Covering a molecule with small reduced density matrices: one C–H σ bond and one Si=C bond of the molecule CC=[SiH2]

The molecule C₂H₆Si (SMILES CC=[SiH2], with its heavy atoms numbered from the left). Bond lengths in Å: C2–Si 1.75; C2–H7 1.08. We keep 6 electrons in 6 localized RHF/6-31G* orbitals, and freeze the other 26. Filled in the mean field: 1 = σ(C2–H7), 2 = σ(C2–Si), 3 = π(C2–Si). Empty: 4 = π*(C2–Si), 5 = σ*(C2–Si), 6 = σ*(C2–H7).

H = Σ h_pq E_pq + ½ Σ (pq|rs)(E_pq E_rs − δ_qr E_ps), where E_pq = a_p†a_q + b_p†b_q, and a and b annihilate up and down electrons. Our bounds are for this finite model, defined by these rounded integrals, with h_pq = h_qp, (pq|rs) = (qp|rs) = (rs|pq) and all others zero. Repulsion integrals under 10 were replaced by their mean field. All energies are in millihartree.
h11 = −2828, h22 = −2871, h33 = −2148, h44 = −1934, h55 = −1852, h66 = −1941, h12 = −162, h15 = −41, h16 = −294, h25 = −353, h26 = −43, h34 = −445, h56 = −61
(11|11) = 693, (11|22) = 396, (11|33) = 352, (11|44) = 356, (11|55) = 357, (11|66) = 643, (22|22) = 630, (22|33) = 424, (22|44) = 404, (22|55) = 503, (22|66) = 408, (33|33) = 370, (33|44) = 364, (33|55) = 374, (33|66) = 349, (44|44) = 380, (44|55) = 378, (44|66) = 356, (55|55) = 452, (55|66) = 366, (66|66) = 649
(12|12) = 16, (13|13) = 19, (14|14) = 22, (15|15) = 14, (16|16) = 156, (23|23) = 56, (24|24) = 20, (25|25) = 106, (26|26) = 22, (34|34) = 110, (35|35) = 23, (36|36) = 12, (45|45) = 27, (46|46) = 17, (56|56) = 17
(11|12) = 21, (11|25) = 97, (11|26) = 32, (11|34) = 133, (22|12) = 13, (22|15) = 20, (22|16) = 95, (22|25) = 86, (22|26) = −10, (22|34) = 76, (33|12) = 10, (33|16) = 66, (33|25) = 42, (33|34) = 58, (44|16) = 76, (44|25) = 47, (44|34) = 55, (55|15) = 14, (55|16) = 84, (55|25) = 62, (55|34) = 48, (66|12) = 14, (66|25) = 107, (66|26) = 23, (66|34) = 133
(12|15) = 11, (12|16) = 11, (12|26) = 16, (12|56) = 12, (13|14) = 20, (13|23) = 13, (13|36) = 12, (13|46) = 15, (14|23) = 16, (14|36) = 14, (14|45) = 10, (14|46) = 17, (15|26) = 10, (15|56) = 12, (16|25) = 44, (16|34) = 44, (23|24) = 12, (23|45) = 34, (23|46) = 12, (24|35) = 18, (25|34) = 80, (26|56) = 16, (36|46) = 14

We want to raise a lower bound on the energy E of the lowest singlet by treating small clusters of orbitals exactly. Which clusters should they be, and how much does it matter that they agree where they overlap? The variational 2-RDM (two-electron reduced density matrix) lower bound, or bootstrap, is a semidefinite program. Its unknowns are the one- and two-body moments (expectation values), and it minimizes ⟨H⟩ under conditions that the true state meets. The moments that it finds, the minimizer, need not be those of any state. They can be taken real, and averaged over spin rotations and the changes of orbitals' signs that leave H unchanged. We start with the sum rules ⟨N⟩ = 6, ⟨E_pq N⟩ = 6⟨E_pq⟩ and ⟨S²⟩ = 0, and with ⟨O†O⟩ ≥ 0 for every O that removes two electrons (the P condition), adds two (Q) or moves one (G). At each step we try several further conditions, and keep the cheapest that gains at least half as much as the best.

For orbital 1, say, α1 = a1†a1, β1 = b1†b1, α1′ = 1 − α1, n1 = E11, m1 = 2 − n1, S1 is its spin, and z1, s1 and d1 project on zero, single and double occupation. A configuration lists the number of electrons in each orbital. The upper bound comes from a trial state, here the lowest singlet eigenvector, at −9559.344. Its main configurations, with their weights rounded down, are 222000 93.3%, 220200 4.0%, 211110 0.98%, 022002 0.68%, 202020 0.34%, 121101 0.21%. Numbers are computed in floating point unless they are called proved. Proved bounds are rounded outwards. Unproved energies and gains can be off by 1 in their last digit, as we round them so that they add up. Working uses the printed numbers, an expectation value given without working uses the unrounded moments, and a 0 may be a small number rounded.

Step 1. P, Q and G give −9563.567, which leaves a gap of 4.223. We show a few of the moments, rounded, in units of 10⁻⁴. We mostly pick ones that differ a lot from the trial state's, or that a test below depends on.
moment | meaning | trial state | minimizer
d6 | σ*(C2–H7) doubly occupied | 75 | 98
n4 | electrons in π*(C2–Si) | 962 | 1060
z1 | σ(C2–H7) empty | 76 | 96
m2n6 | holes in σ(C2–Si) times electrons in σ*(C2–H7) | 20 | 105
S1·S5 | spin correlation of σ(C2–H7) and σ*(C2–Si) | 2 | 15
S2·S6 | spin correlation of σ(C2–Si) and σ*(C2–H7) | 3 | 13
E61² | a pair from σ(C2–H7) to σ*(C2–H7) | −1708 | −1857
Against the trial state, the minimizer changes the terms of H that move no electrons by +5.58. Among the others, it saves most on moving a pair from σ(C2–H7) to σ*(C2–H7) (−2.32), then a pair from π(C2–Si) to π*(C2–Si) (−2.31), then two electrons from σ(C2–Si) and π(C2–Si) to π*(C2–Si) and σ*(C2–Si) (−2.11).
With K = n4 + n5 + n6 electrons excited, ⟨K(K − 1)⟩/⟨K⟩ would be 1 for double excitations alone. It is 1.06 in the trial state and 1.33 in the minimizer, whose excitations come in larger bunches.

Erdahl's T1 condition is ⟨O†O + OO†⟩ ≥ 0 for any sum O of products of three annihilators. The three-body terms cancel. T2 is like T1, but for products of a creator followed by two annihilators. The negative eigenvalues of the whole T1 matrix, over spin orbitals, add up to −880 in those units, with most weight on products of the orbitals 146 (10%), 136 (7%), 126 (7%) and 235 (7%). Those of T2 add up to −4341, led by 3†16 (4%), 4†16 (4%), 4†34 (3%) and 3†34 (3%).

To find the numbered tests, we scan thousands of simple inequalities at the minimizer, and pick a few that it breaks, favouring short ones with a large estimated gain.

(1) The spin of σ*(C2–Si) can couple to σ(C2–H7) only while that holds one electron, and S1·S5 is −¾ in a singlet and ¼ in a triplet. So S1·S5 ≤ ¼ s1.
⟨¼ s1 − S1·S5⟩ = ¼(18) − 15 = −10.5, which is impossible. The trial state gives 6.9.

(2) W = S4·S6 − S2·S6 vanishes unless σ*(C2–H7) has an unpaired electron. If only orbital 4 has one too, W ≥ −¾, and if only 2 has, W ≥ −¼. If both have, W is 0 in the quartet and ±½√3 in the doublets. So, rounding down, W ≥ −⅞ s6.
⟨⅞ s6 + S4·S6 − S2·S6⟩ = ⅞(11) + (−12) − 13 ≈ −15.4, which is impossible. The trial state gives 11.8.

We can ask that a few orbitals have a positive reduced density matrix, with only the electron numbers and spins that the other orbitals can complete. Its higher moments are new unknowns, shared with any other condition on those orbitals.
A condition's cost is its number of Lagrange multipliers: one for an equation or inequality, and r(r + 1)/2 for each spin block with r rows, which makes 2034 for P, Q and G. Its least eigenvalue is that of its matrix at the current minimizer, in the moments' units, with a row for each distinct product of operators. Its gain is the rise in the bound when we add it and solve again. A density matrix has a row for each allowed state. Higher moments are chosen to make the least eigenvalue as large as possible, even where kept conditions share them.
We rank the small sets of orbitals by an estimate of their gain, and try the leading ones and a few others.
condition | cost | least eigenvalue | gain
density matrix of {1,5} | 15 | −5.5 | 0.040
density matrix of {1,2,6} | 105 | −1.3 | 0.361
density matrix of {1,3,5} | 105 | −2.1 | 0.210
density matrix of {2,3,4} | 105 | −1.1 | 0.114
density matrix of {2,3,5} | 105 | −0.73 | 0.333
density matrix of {2,4,6} | 105 | −1.9 | 0.172
We keep the density matrix of {1,2,6}, and the gap falls to 3.862.

T2′ extends T2 by letting each of its two squares add its own single annihilators, on any of the same orbitals, to O. Braces limit O to some orbitals. Doublet or quartet limits O to that spin. Occupation probabilities are only the diagonal of a density matrix: each pattern of up and down electrons on the orbitals gets a nonnegative probability. Three-positivity is ⟨O†O⟩ ≥ 0 for every O with terms of degree one and three, with the three-body moments as new unknowns.
How much of that density matrix was needed? Each of these follows from it, and is tried in its place.
condition | cost | least eigenvalue | gain | part of its gain
occupation probabilities of {1,2,6} | 36 | −0.30 | 0.020 | 6%
T1 on {1,2,6} | 37 | −13 | 0.270 | 75%
quartet T2 on {1,2,6} | 45 | −2.8 | 0.014 | 4%
density matrices of {1,2}, {1,6} and {2,6} | 45 | −5.4 | 0.038 | 11%
T2′ on {1,2,6} | 606 | −17 | 0.274 | 76%
T1 on {1,2,6} plus T2′ on {1,2,6} | 643 | – | 0.303 | 84%
three-positivity on {1,2,6} | 1094 | −18 | 0.345 | 96%

Step 2.
moment | meaning | trial state | minimizer
d5 | σ*(C2–Si) doubly occupied | 44 | 56
m3 | holes in π(C2–Si) | 963 | 1059
n4 | electrons in π*(C2–Si) | 962 | 1057
z1 | σ(C2–H7) empty | 76 | 98
E43² | a pair from π(C2–Si) to π*(C2–Si) | −3960 | −4175
⟨K(K − 1)⟩/⟨K⟩ is 1.30, against 1.06 in the trial state.

(3) The spin of σ*(C2–Si) can't pair fully with σ(C2–Si) and π*(C2–Si) at once. They have spin j ≤ 1, and its product with a spin ½ is at least −(j + 1)/2. So S5·(S2 + S4) ≥ −s5.
⟨s5 + S2·S5 + S4·S5⟩ = 106 + (−62) + (−61) = −17, which is impossible. The trial state gives 6.

(4) X = α1′ + α3′ − β1′ takes integer values, so X(X − 1) ≥ 0.
⟨½X(X − 1)⟩ = ⟨β1′ − α1′β1′ + α1′α3′ − β1′α3′⟩ = 105 − 98 + 23 − 33 = −3, which is impossible. The trial state gives 7.7.

An independent density matrix keeps its higher moments to itself, which matters only if it has two or more orbitals in common with another.
condition | cost | least eigenvalue | gain if independent | gain
density matrix of {1,3} | 15 | −0.72 | – | 0.013
density matrix of {1,3,5} | 105 | −1.8 | – | 0.261
density matrix of {1,3,6} | 105 | −1.6 | 0.236 | 0.305
density matrix of {2,3,5} | 105 | −1.2 | – | 0.280
density matrix of {2,4,5} | 105 | −0.91 | – | 0.359
We keep the density matrix of {2,4,5}, and the gap falls to 3.503.

Step 3.
moment | meaning | trial state | minimizer
d6 | σ*(C2–H7) doubly occupied | 75 | 96
m3n6 | holes in π(C2–Si) times electrons in σ*(C2–H7) | 42 | 125
n4n6 | electrons in π*(C2–Si) times electrons in σ*(C2–H7) | 41 | 136
S3·S6 | spin correlation of π(C2–Si) and σ*(C2–H7) | 4 | 19
E43² | a pair from π(C2–Si) to π*(C2–Si) | −3960 | −4143
⟨K(K − 1)⟩/⟨K⟩ is 1.30, against 1.06 in the trial state.

The negative eigenvalues of T1 add up to −737, led by 136 (12%), 146 (8%), 126 (7%) and 156 (6%). Those of T2 add up to −3543, led by 4†16 (4%), 3†34 (4%), 4†34 (4%) and 3†16 (3%).

(5) The spin of π(C2–Si) can couple to σ*(C2–H7) only while that holds one electron. So S3·S6 ≤ ¼ s6.
⟨¼ s6 − S3·S6⟩ = ¼(14) − 19 = −15.5, which is impossible. The trial state gives 5.

condition | cost | least eigenvalue | gain if independent | gain
density matrix of {3,6} | 15 | −7.5 | – | 0.122
density matrix of {1,3,6} | 105 | −1.9 | 0.240 | 0.341
density matrix of {2,3,5} | 105 | −0.49 | 0.040 | 0.040
density matrix of {2,3,6} | 105 | −1.9 | 0.124 | 0.124
density matrix of {2,5,6} | 105 | −0.06 | 0.000 | 0.038
density matrix of {3,4,6} | 105 | −1.9 | – | 0.174
The last addition has cut the gain of the density matrix of {2,3,5} from 0.280 to 0.040. We keep the density matrix of {1,3,6}, and the gap falls to 3.162.

In one more step we solve with 4 conditions, but the one that we would keep narrows the gap by only 2%. We stop without it.

These three additions cost 315. Leaving out each addition in turn would lose 0.461, 0.395 and 0.341. For comparison, P, Q and G would leave 2.852 with the density matrices of all triples at a cost of 2100, or 0.894 with all of T1 at a cost of 2695, or 0.125 with all of T2′ at a cost of 30201.

For the conditions that we kept, the Lagrange multipliers write H as a constant plus terms with nonnegative expectation values (a sum-of-squares certificate, too long to print). Rounding them and the trial state, checking in exact arithmetic and rounding the result outwards proves −9562.507 ≤ E ≤ −9559.343.
Evaluating the certificate in the trial state shows where the remaining gap is, rounded so as to add up: 0.269 in P, 0.341 in Q, 1.907 in G, 0.197 in the density matrix of {1,2,6}, 0.307 in the density matrix of {2,4,5} and 0.141 in the density matrix of {1,3,6}.